Ground state of 5 logarithmic charges on the interval (−1, 2) beside 3 fixed charges

5 classical unit charges move on the interval (−1, 2), with the pair energy −ln|x − x′|. Each also has the energy U(x) = −(3/2) ln|x + 1| − ln|x| − ln|x − 2|, from a charge 3/2 fixed at −1, a charge 1 fixed at 0 and a charge 1 fixed at 2. Find the lowest energy E₀, and how many charges lie on each side of 0.

Bounds, including the cost of any other n, are rounded outwards (lower ones down, upper ones up). Gaps come from the printed bounds.

With the order fixed, and the number n of charges left of 0, every term is convex, so the energy lies above its tangent plane and a stationary point is that sector's minimum. Following Stieltjes, let y = Π(x − x_i). The force on x_i from the other mobile charges is y″/(2y′), and must equal U′ = −(3/2)/(x + 1) − 1/x − 1/(x − 2). So (x³ − x² − 2x)y″ + (7x² − 6x − 4)y′ vanishes at all 5 zeros of y, and is a multiple of y. The leading power fixes the factor as 55x + λ, with λ still free.

Moving 55xy to the left leaves a tridiagonal eigenvalue problem for λ:
1 ↦ −55x
x ↦ −48x² − 6x − 4
x² ↦ −39x³ − 14x² − 12x
x³ ↦ −28x⁴ − 24x³ − 24x²
x⁴ ↦ −15x⁵ − 36x⁴ − 40x³
x⁵ ↦ −50x⁵ − 60x⁴
The leading minors of λ minus this matrix, by the three-term recursion, are
λ
λ² + 6λ − 220
λ³ + 20λ² − 712λ − 3080
λ⁴ + 44λ³ − 1168λ² − 25784λ + 132000
λ⁵ + 80λ⁴ − 704λ³ − 90232λ² + 1216λ + 8201600
λ⁶ + 130λ⁵ + 2396λ⁴ − 165032λ³ − 3459184λ² + 31468000λ + 291280000

The last has 6 real roots. Each gives a y with a different n, as isolating its zeros in interval arithmetic shows, so every sector is covered. Σx and E use the unrounded zeros.
λ | Σx | zeros | n | E, at least
−85.391 | −2.359 | −0.876, −0.69, −0.466, −0.248, −0.08 | 5 | 17.4105
−53.858 | −0.257 | −0.845, −0.615, −0.35, −0.119, 1.672 | 4 | 7.3622
−27.496 | 1.5 | −0.802, −0.513, −0.198, 1.244, 1.77 | 3 | 1.2775
−6.292 | 2.914 | −0.744, −0.367, 0.813, 1.399, 1.813 | 2 | −1.5745
11.673 | 4.112 | −0.651, 0.449, 0.992, 1.483, 1.838 | 1 | −1.745420
31.365 | 5.424 | 0.236, 0.655, 1.124, 1.55, 1.859 | 0 | 0.7838
Each sector attains its E, so −1.745420 ≤ E₀ ≤ −1.745419, with n = 1. Any other n costs at least 0.17 more. For n = 1, y ≈ x⁵ − 4.112x⁴ + 4.857x³ − 0.2260x² − 2.308x + 0.7908.

Cluster bounds, for comparison. Averaging over all subsets of m charges, E is 20/(m(m − 1)) times the mean energy of a subset in the weaker field tU, with t = (m − 1)/4. The same equation gives a subset's minimum. The last column is the gap per pair, relative to the unit coupling.
m | t | best positions | minimum | factor | lower bound | gap
2 | 1/4 | −0.605, 1.659 | −0.80685 | 10 | −8.069 | 63%
3 | 1/2 | −0.634, 0.897, 1.765 | −1.45961 | 10/3 | −4.866 | 31%
4 | 3/4 | −0.646, 0.593, 1.296, 1.812 | −1.80492 | 5/3 | −3.009 | 13%